Barta's bound for the XXZ model on an 18-site fragment of the honeycomb lattice

For 18 spins 1/2, H = Σ (SᵢˣSⱼˣ + SᵢʸSⱼʸ + 0.5 SᵢᶻSⱼᶻ) over 19 bonds: 1–2, 2–3, 3–7, 4–5, 4–8, 5–9, 6–7, 6–10, 7–11, 8–12, 9–10, 9–13, 10–14, 11–15, 12–13, 14–15, 15–16, 16–18, 17–18. Bound the lowest energy E with total Sᶻ = 0, and the step from E to the lowest energy with Sᶻ = 1.

Bounds are rounded outwards (lower ones down, upper ones up) unless marked “about”, and the stars' minima are rounded down. Errors and the step's range come from the printed bounds.

Rotating the sublattice {2,5,7,8,10,13,15,18} by π about z (Marshall) makes every exchange element −1/2, so E ≥ min Hψ/ψ for any ψ > 0 on the 48,620 configurations with 9 spins down. If a counts antiparallel bonds, ψ = 1 has Hψ/ψ = 2.375 − 0.75a. As a is at most 18 and averages 19×2×9×9/(18×17) = 171/17, −11.125 ≤ E ≤ −5.169.

Take ψ = tᵃ with t = 1.31. Exchanging an antiparallel bond's spins adds −½t^(the change in a) to the diagonal energy. The worst configuration at each a:
a | configurations | down spins of the worst | Hψ/ψ
18 | 8 | {2,4,6,9,11,12,14,16,17} | −2.125 − ½(1 + 4t⁻¹ + 5t⁻² + 7t⁻³ + t⁻⁴) ≥ −7.336
17 | 42 | {2,5,6,8,11,13,14,16,17} | −1.875 − ½(1 + 8t⁻¹ + 5t⁻² + 3t⁻³) ≥ −7.553
16 | 176 | {1,3,4,9,10,11,12,16,17} | −1.625 − ½(2t + 8t⁻¹ + 6t⁻²) ≥ −7.737
15 | 602 | {2,4,6,9,10,11,12,16,17} | −1.375 − ½(t³ + t + 1 + 7t⁻¹ + 5t⁻²) ≥ −7.783
14 | 1724 | {1,3,5,7,8,13,14,15,17} | −1.125 − ½(t³ + 3t + 1 + 5t⁻¹ + 4t⁻²) ≥ −7.788
13 | 3708 | {2,5,6,8,9,10,11,16,17} | −0.875 − ½(2t³ + t + 3 + 5t⁻¹ + 2t⁻²) ≥ −7.770
12 | 6082 | {1,3,4,5,7,12,14,15,17} | −0.625 − ½(2t³ + 3t + 3 + 3t⁻¹ + t⁻²) ≥ −7.775
11 | 8000 | {2…6,12,14,15,16} | −0.375 − ½(2t³ + t² + 3t + 2 + 2t⁻¹ + t⁻²) ≥ −7.501
10 | 8802 | {2,5,8,9,10,11,14,15,17} | −0.125 − ½(4t³ + t + 3 + t⁻¹ + t⁻²) ≥ −7.450
9 | 8030 | {1,4,5,6,7,11,12,15,16} | 0.125 − ½(4t³ + t² + t + 2 + t⁻²) ≥ −7.176
8 | 5752 | {1,3,5,7,9,11,13,15,16} | 0.375 − ½(t⁴ + 2t³ + 3t² + 1 + t⁻¹) ≥ −6.802
7 | 3450 | {1,2,4,5,9,11,13,15,16} | 0.625 − ½(t⁴ + 2t³ + 4t²) ≥ −6.528
6 | 1532 | {1,2,4,5,9,10,11,14,15} | 0.875 − ½(4t³ + 2t²) ≥ −5.338
5 | 568 | {1…5,7,9,11,13} | 1.125 − ½(t⁴ + 2t³ + 2t²) ≥ −4.312
4 | 118 | {3,4,5,7,8,9,11,12,13} | 1.375 − ½(t⁴ + 2t³ + t²) ≥ −3.204
3 | 20 | {2,3,6,7,10,11,14,15,16} | 1.625 − ½(t⁴ + t² + t) ≥ −1.361
2 | 6 | {1…5,8,9,12,13} | 1.875 − ½(t⁴ + t³) ≥ −0.722
So E ≥ −7.788. Raising t worsens the row a = 14, and lowering it a = 15. Numerically, those values of a hold 21% and 18% of the true state's weight.

For comparison, a star of d bonds with Sᶻ = m has its lowest level at −Δ/4 − ½√((d+1)²/4 + (Δ² − 1)m²) if |m| ≤ (d − 1)/2, where Δ = 0.5 is the zz coupling. Its polarized states, at Δd/4, lie higher. H is the sum of the stars of 2 and 3 bonds around {2,5,7,8,10,13,15,18}, with the minima −0.125 − ½√(1.5² − 0.75×0.5²) and −0.125 − 4/4, so E ≥ −5×0.844 − 3×1.125 = −7.595.

The eigenvector certifies −6.91986 ≤ E ≤ −6.91985. Barta's and Rayleigh's bounds, each optimized, with parameters counted after symmetry and errors relative to that upper end:
  tᵃ (1 parameter, 0.1 s): −7.786 (13%) and −6.548 (5.4%)
  a factor per bond (10 parameters, 0.2 s): −7.518 (8.6%) and −6.667 (3.7%)
  + pairs at distance 2 (24 parameters, 0.7 s): −7.257 (4.9%) and −6.808 (1.6%)
  + all pairs (62 parameters, 6 s): −7.060 (2.0%) and −6.9150 (0.070%)
Rayleigh's best t is about 1.465, and at its unrounded value Barta's bound is about −9.2.

With 8 spins down, such functions give [−7.017, −6.831]. So by them alone the step lies between −7.017 + 6.915 = −0.102 and −6.831 + 7.06 = 0.229, which doesn't even show its sign. That sector's eigenvector certifies [−6.84264, −6.84263], and the two eigenvectors narrow the difference to [0.07721, 0.07723].